Exactly solvable pieces for the mixed-spin (1/2, 2) Heisenberg model on the two-sublattice diamond lattice

Spins 1/2 (A sites) and 2 (B sites) sit on the infinite diamond lattice. Its 3D cell has two sites (A, B), and B(1,0,0) is B shifted by (1,0,0) cells. Each cell's four bonds are equivalent, with J = 1: A–B, A–B(1,0,0), A–B(0,1,0), A–B(0,0,−1).
H = Σ J Sᵢ·Sⱼ counts each bond once, with ħ = 1. Bound the ground-state energy per site, e.

Decimal bounds are rounded outwards (lower ones down, upper ones up). Gaps and percentages come from the printed numbers.

Let c be the mean of ⟨S·S⟩ over the bonds. There are 2 bonds per site, so e = 2c. An operator inequality on a small piece, averaged over its symmetry copies, constrains c in any state. Minimizing e under such constraints gives a lower bound. A piece's sites are numbered as listed, and a sum of spins shares its letter with its quantum number.

Single bonds allow −3/2 ≤ c ≤ 1 for spins 1/2 and 2, so e ≥ −3, with the optimum c = −3/2.

Stars.
(a) On the four-arm star {A, B, B(1,0,0), B(0,1,0), B(0,0,−1)}, K = S₂+S₃+S₄+S₅ and T = S₁+K give S₁·K = (1/2)T(T+1) − (1/2)K(K+1) − 3/8, with minimum −9/2 at (K, T) = (8, 15/2) (next −4 at (7, 13/2), then −7/2 at (6, 11/2)). Its four bonds give 4c ≥ −9/2, which the last optimum's −6 violates.
By (a), e = (1/2)(4c) ≥ −9/4, now at c = −9/8.

Trial states give upper bounds.
Put B down and A up in every cell. Then 4 of 4 bonds are antiparallel, so c = −1 and e ≤ −2.
On each antiparallel bond, with i up and j down, now apply exp(−2iθ SˣᵢSʸⱼ), and write s = sin θ, u = cos θ. These gates commute, and a partner of spin S shortens a site's mean spin by u^(2S). Summing 2S over a site's partners gives m = 16 (A) and 4 (B). With g = uᵐ⁻¹, a gated bond's ⟨S·S⟩ is multiplied by gᵢgⱼ + s(gᵢ + gⱼ):
  c = −u¹⁸ − su³ − su¹⁵
At s = 0.1, c ≈ −1.10476 and e ≤ −2.2095.

Each row keeps the pieces above it, except in the last column. Gaps run from the exact fractions above to the −2.2095 of the gated state, relative to its magnitude.
pieces added | inequalities kept for these pieces (the strongest for each left side) | e ≥ | gap | e ≥ from these and single bonds
single bonds | 2 | −3.0000 | 36% | −3.0000
stars | 1 | −2.2500 | 1.8% | −2.2500

So −2.2500 ≤ e ≤ −2.2095.